A moment hierarchy for spins 1/2 on a polyhedron of 2 triangles, 6 quadrilaterals, 6 pentagons and 3 hexagons

All 24 sites have spin s = 1/2. H = Σ J Sᵢ·Sⱼ over 39 bonds:
J = 1 on the path 1–2–…–24, 1–6, 1–19, 2–24, 3–23, 4–12, 5–8, 7–9, 7–18, 8–11, 9–17, 10–15, 13–23, 14–22, 16–21, 20–24, 22–24
It has 1.7×10⁷ states and 12 site symmetries. Enclose its ground-state energy E₀.

Bounds are rounded outwards (lower ones down, upper ones up). Gaps and percentages come from the printed bounds.

Luttinger–Tisza. As a matrix, J + diag(μ) ⪰ 0 for μ = 2.17 on {1,4,12,15,16,19}, 2.76 on {2,3,5,6,10,11,13,14,17,18,20,21} and 2.75 on {7,8,9,22,23,24}. Then H + ½Σ μSᵢ² is a sum of squares, and E₀ ≥ −½Σ μ s(s+1) = −½(6×2.17×0.75 + 12×2.76×0.75 + 6×2.75×0.75) ≥ −23.490. With s² instead, unentangled states have ⟨H⟩ ≥ −7.830.

Or split H into solvable pieces and their symmetry images, and add up the minima. S(A) sums the spins on the sites A:
  0.5 S₇·S(6,8,9,18) ≥ −0.5×(1/2)×(2 + 1) = −0.75 [6 images]
  0.5 S₁·S(2,6,19) ≥ −0.5×(1/2)×(3/2 + 1) = −0.625 [6 images]
  0.5 S₂·S(1,3,24) ≥ −0.5×(1/2)×(3/2 + 1) = −0.625 [12 images]
Pairs in several pieces get their full J: 2×0.5 = 1 on 1–2, 1–19, 2–3, 2–24, 7–8 (and pairs equivalent by symmetry). So E₀ ≥ −6×0.75 − 6×0.625 − 12×0.625 = −15.75. Luttinger–Tisza's optimum would make 0.5 S₂·S(1,3,24) ≈ −1.04, below its minimum.

Singlets on 1–6, 2–24, 3–23, 4–5, 7–18, 8–11, 9–17, 10–15, 12–13, 14–22, 16–21, 19–20 give E₀ ≤ −12×0.75 = −9.

Matrix-product states of spin 0 keeping 10, 30, 100 and 300 multiplets (8 s) certify E₀ ≤ −11.873, −12.248, −12.375 and −12.380. From below, minimize ⟨H⟩ over moments that obey ⟨O†O⟩ ≥ 0 for O in a growing span of operators, and two commutator conditions that any ground state meets. Quadratics are Sᵢ·Sⱼ, Sᵢ×Sⱼ and the symmetric traceless tensors SᵢᵃSⱼᵇ. Gaps are relative to the best trial energy, −12.380:
  the identity and the 24 spins, which is Luttinger–Tisza with the best μ (31 moments, <0.1 s): E₀ ≥ −23.482, gap 90%
  + quadratics on the 39 bonds (226 moments, 0.2 s): E₀ ≥ −13.961, gap 13%
  + quadratics on 111 pairs within distance 2 (1252 moments, 3 s): E₀ ≥ −13.507, gap 9.1%
  + ⟨[H, Sᵢ·Sⱼ×Sₖ]⟩ = 0 on connected sites (1252 moments, 3 s): E₀ ≥ −13.498, gap 9.0%
  + ⟨[O†, [H, O]]⟩ ≥ 0 on bonds (1252 moments, 3 s): E₀ ≥ −13.306, gap 7.5%
  + Sᵢ(Sⱼ·Sₖ) and Sᵢ·Sⱼ×Sₖ on connected sites (4796 moments, 37 s): E₀ ≥ −12.782, gap 3.2%
So −0.5326 ≤ E₀/24 ≤ −0.5158. Entanglement gains at least −7.83 + 12.38 = 4.55, and the enclosure's width, 0.402, is 8.8% of that.

The quadratics gain 9.975 in reaching −13.507. That bound falls to −13.681 (2% of the gain lost) without Sᵢ·Sⱼ, falls to −13.926 (4% of the gain lost) without Sᵢ×Sⱼ and falls to −13.517 (under 1% of the gain lost) without the tensors.

Uncertified mean ⟨Sᵢ·Sⱼ⟩ in the last relaxation (trial state in brackets), for 81 of the 276 pairs:
  distance 1: −0.395 (−0.435) on 12 pairs like 1–2, −0.186 (−0.043) on 3 pairs like 1–19, −0.378 (−0.326) on 6 pairs like 2–3, −0.333 (−0.327) on 12 pairs like 2–24, −0.204 (−0.192) on 6 pairs like 7–8
  distance 2: 0.185 (0.180) on 12 pairs like 1–3, 0.117 (0.145) on 12 pairs like 1–7
  distance 3: −0.198 (−0.197) on 3 pairs like 1–4
  distance 4: −0.014 (−0.033) on 12 pairs like 1–10
  distance 5: 0.009 (0.037) on 3 pairs like 1–15
The pieces' gap of 27% arises as the trial state's unrounded correlations give 0.5 S₇·S(6,8,9,18) ≈ −0.52 against −0.75, 0.5 S₁·S(2,6,19) ≈ −0.46 against −0.625 and 0.5 S₂·S(1,3,24) ≈ −0.54 against −0.625.

With ⟨H⟩ at most the trial energy, quadratics and commutators certify that in any ground state ⟨Sᵢ·Sⱼ⟩, averaged over the 3 pairs like 1–19, is in [−0.667, 0.171], which leaves its sign open. Likewise S(S+1) ≤ 11.6, so the total spin is at most 2.